Order of two Bloch levels at M in a tetragonal lattice with space group P4₂

A particle in the infinite continuum has H = −∇² + V, with

V = −0.3 C₁ − 0.5 C₂ − 0.5 C₃ + 0.5 C₄
C₁ = cos x + cos y
C₂ = cos x cos z − cos y cos z
C₃ = cos x sin z − cos y sin z
C₄ = sin x sin y cos z

The coordinates are the phases bᵢ·r of the cell's reciprocal basis, so ∇² = ∂x² + ∂y² + 0.75∂z², with energies in units of ħ²b₁²/2m. Reciprocal vectors G = (h, j, l) have integer entries, and |G|² = h² + j² + 0.75l².

At Bloch vector k = (1/2, 1/2, 0), sector A is even under (x, y, z) → (−y, x, z + π). Sector B is odd under (−y, x, z + π). Bound their lowest levels, E_A and E_B, and Δ = E_B − E_A.

Bounds are rounded outwards (lower ones down, upper ones up), and each term in a sum's upper bound is rounded up. Percentages and bounds on Δ come from the printed numbers.

Term by term V ≥ −(0.3×2 + 0.5×2 + 0.5×2 + 0.5×1) = −3.1, and subdividing the cell proves V ≥ v = −1.42.

Sector A has symmetrized waves of kinetic energy 0.5, 1.25, 1.25, …, of which nine are needed.

function | kinetic energy t | mean square
f₁ = cos(x/2) cos(y/2) | 0.5 | 1/4
f₂ = sin(x/2) sin(y/2) cos z | 1.25 | 1/8
f₃ = cos(3x/2 + y/2) + cos(x/2 − 3y/2) | 2.5 | 1
f₄ = cos(3x/2 − y/2) + cos(x/2 + 3y/2) | 2.5 | 1
f₅ = cos(3x/2 + y/2) cos z − cos(x/2 − 3y/2) cos z | 3.25 | 1/2
f₆ = cos(3x/2 + y/2) sin z − cos(x/2 − 3y/2) sin z | 3.25 | 1/2
f₇ = cos(3x/2 − y/2) cos z − cos(x/2 + 3y/2) cos z | 3.25 | 1/2
f₈ = cos(3x/2 − y/2) sin z − cos(x/2 + 3y/2) sin z | 3.25 | 1/2
f₉ = sin(3x/2) sin(3y/2) cos z | 5.25 | 1/8

C₁f₁ = f₁ + (1/4) f₃ + (1/4) f₄
C₂f₁ = (1/4) f₅ + (1/4) f₇
C₃f₁ = (1/4) f₆ + (1/4) f₈
C₄f₁ = (1/4) f₂ − (1/8) f₅ + (1/8) f₇ + (1/4) f₉
Vf₁ = −0.3 f₁ + 0.125 f₂ − 0.075 f₃ − 0.075 f₄ − 0.1875 f₅ − 0.125 f₆ − 0.0625 f₇ − 0.125 f₈ + 0.125 f₉

So f₁ has energy θ = 0.5 − 0.3 = 0.2, and squared couplings (after normalization) w₂ = 0.125²/2 = 0.0078125, w₃ = 0.075²×4 = 0.0225, w₄ = 0.075²×4 = 0.0225, w₅ = 0.1875²×2 = 0.0703125, w₆ = 0.125²×2 = 0.03125, w₇ = 0.0625²×2 = 0.0078125, w₈ = 0.125²×2 = 0.03125 and w₉ = 0.125²/2 = 0.0078125. Orthogonal to f₁, H ≥ t + v ≥ 1.25 − 1.42 = −0.17. By the Schur complement, any E below −0.17 with Σ w/(t + v − E) ≤ θ − E is a lower bound. At E = −0.2 the sum is 0.0078125/0.03 + 0.045/1.28 + 0.140625/2.03 + 0.0078125/4.03 ≤ 0.261 + 0.036 + 0.070 + 0.002 = 0.369, and θ − E = 0.4, so E_A ≥ −0.2. Temple's inequality gives nothing from f₁, since −0.17, the bound on the sector's second level, doesn't exceed θ. V averages 0 in f₅, so f₁ + u f₅ has energy (0.2 − 0.75 u + 6.5 u²)/(1 + 2 u²), and u = 0.061 gives E_A ≤ 0.18.

Sector B starts at t = 0.5, 1.25, 1.25, …, of which nine are needed.

function | t | mean square
g₁ = sin(x/2) sin(y/2) | 0.5 | 1/4
g₂ = cos(x/2) cos(y/2) cos z | 1.25 | 1/8
g₃ = cos(3x/2 + y/2) − cos(x/2 − 3y/2) | 2.5 | 1
g₄ = cos(3x/2 − y/2) − cos(x/2 + 3y/2) | 2.5 | 1
g₅ = cos(3x/2 + y/2) cos z + cos(x/2 − 3y/2) cos z | 3.25 | 1/2
g₆ = cos(3x/2 + y/2) sin z + cos(x/2 − 3y/2) sin z | 3.25 | 1/2
g₇ = cos(3x/2 − y/2) cos z + cos(x/2 + 3y/2) cos z | 3.25 | 1/2
g₈ = cos(3x/2 − y/2) sin z + cos(x/2 + 3y/2) sin z | 3.25 | 1/2
g₉ = cos(3x/2) cos(3y/2) cos z | 5.25 | 1/8

C₁g₁ = −g₁ − (1/4) g₃ + (1/4) g₄
C₂g₁ = −(1/4) g₅ + (1/4) g₇
C₃g₁ = −(1/4) g₆ + (1/4) g₈
C₄g₁ = (1/4) g₂ − (1/8) g₅ − (1/8) g₇ + (1/4) g₉
Vg₁ = 0.3 g₁ + 0.125 g₂ + 0.075 g₃ − 0.075 g₄ + 0.0625 g₅ + 0.125 g₆ − 0.1875 g₇ − 0.125 g₈ + 0.125 g₉

Here θ = 0.5 + 0.3 = 0.8, and w₂ = 0.125²/2 = 0.0078125, w₃ = 0.075²×4 = 0.0225, w₄ = 0.075²×4 = 0.0225, w₅ = 0.0625²×2 = 0.0078125, w₆ = 0.125²×2 = 0.03125, w₇ = 0.1875²×2 = 0.0703125, w₈ = 0.125²×2 = 0.03125 and w₉ = 0.125²/2 = 0.0078125. E must stay below 1.25 − 1.42 = −0.17. At E = −0.18 the sum is 0.0078125/0.01 + 0.045/1.26 + 0.140625/2.01 + 0.0078125/4.01 ≤ 0.782 + 0.036 + 0.070 + 0.002 = 0.890, and θ − E = 0.98, so E_B ≥ −0.18. Temple fails, as −0.17 ≤ θ. V averages 0 in g₇, so g₁ + u g₇ has energy (0.8 − 0.75 u + 6.5 u²)/(1 + 2 u²), and u = 0.076 gives E_B ≤ 0.78.

So far −0.36 ≤ Δ ≤ 0.98, which leaves the order open. Now let P project on a sector's n functions of least kinetic energy, listed above or not. Ritz's upper bound ignores the rest. Schur's lower bound keeps the couplings to them, but lowers V to −1.42 among them. Aronszajn's lowers W = V + 1.42 ≥ 0 to WP(PWP)⁻¹PW, and also bounds the second level, which Temple's inequality needs.

sector | n | Ritz (upper) | Schur | Aronszajn | Temple | (upper − best lower)/splitting | time
A | 1 | 0.20 | −0.20 | −0.19 | no bound | 73% | 4 ms
A | 3 | 0.20 | 0.06 | 0.08 | −0.07 | 22% | 5 ms
A | 9 | 0.1329 | 0.1287 | 0.1289 | 0.1200 | 0.75% | 5 ms
A | 20 | 0.13038 | 0.12984 | 0.12986 | 0.12772 | 0.097% | 7 ms
A | 44 | 0.129961 | 0.129944 | 0.129944 | 0.129827 | 0.0032% | 10 ms
A | 107 | 0.12994665 | 0.12994663 | 0.12994663 | 0.12994652 | 3.7×10⁻⁶% | 26 ms
B | 1 | 0.80 | −0.18 | −0.18 | no bound | 183% | 4 ms
B | 3 | 0.76 | 0.52 | 0.55 | no bound | 39% | 4 ms
B | 9 | 0.6729 | 0.6636 | 0.6640 | 0.5066 | 1.7% | 5 ms
B | 20 | 0.6677 | 0.6663 | 0.6663 | 0.6293 | 0.26% | 6 ms
B | 44 | 0.666609 | 0.666587 | 0.666588 | 0.665511 | 0.0039% | 9 ms
B | 107 | 0.66659052 | 0.66659050 | 0.66659050 | 0.66658893 | 3.7×10⁻⁶% | 27 ms

Hence 0.53664385 ≤ Δ ≤ 0.53664389, and A is lower. Among all the levels at this k (uncertified), E_A is band 1 and E_B is band 4.

First-order perturbation theory gives Δ = 0.6. Second order gives 0.2 − 0.0078125/0.75 − 0.045/2 − 0.140625/2.75 − 0.0078125/4.75 ≈ 0.1143 for A, which is provably too low, by about 2.9% of |Δ|. For B it gives 0.8 − 0.0078125/0.75 − 0.045/2 − 0.140625/2.75 − 0.0078125/4.75 ≈ 0.7143, which is provably too high, by about 8.9% of |Δ|.

Against E_B ≈ 0.66659, at n = 9 the Ritz value, 0.67286, is 0.00627 too high and the Schur bound, 0.66360, is 0.00299 too low. The omitted part of the state has mean kinetic energy 5.4 and mean potential −0.1 (uncertified), where the bound assumes −1.42. Giving every omitted function the least of their kinetic energies, 3.5, makes the Schur bound 0.64979, which multiplies its error by 5.6. Using the floor −3.1 instead makes the Schur bound 0.36373, which multiplies its error by 101.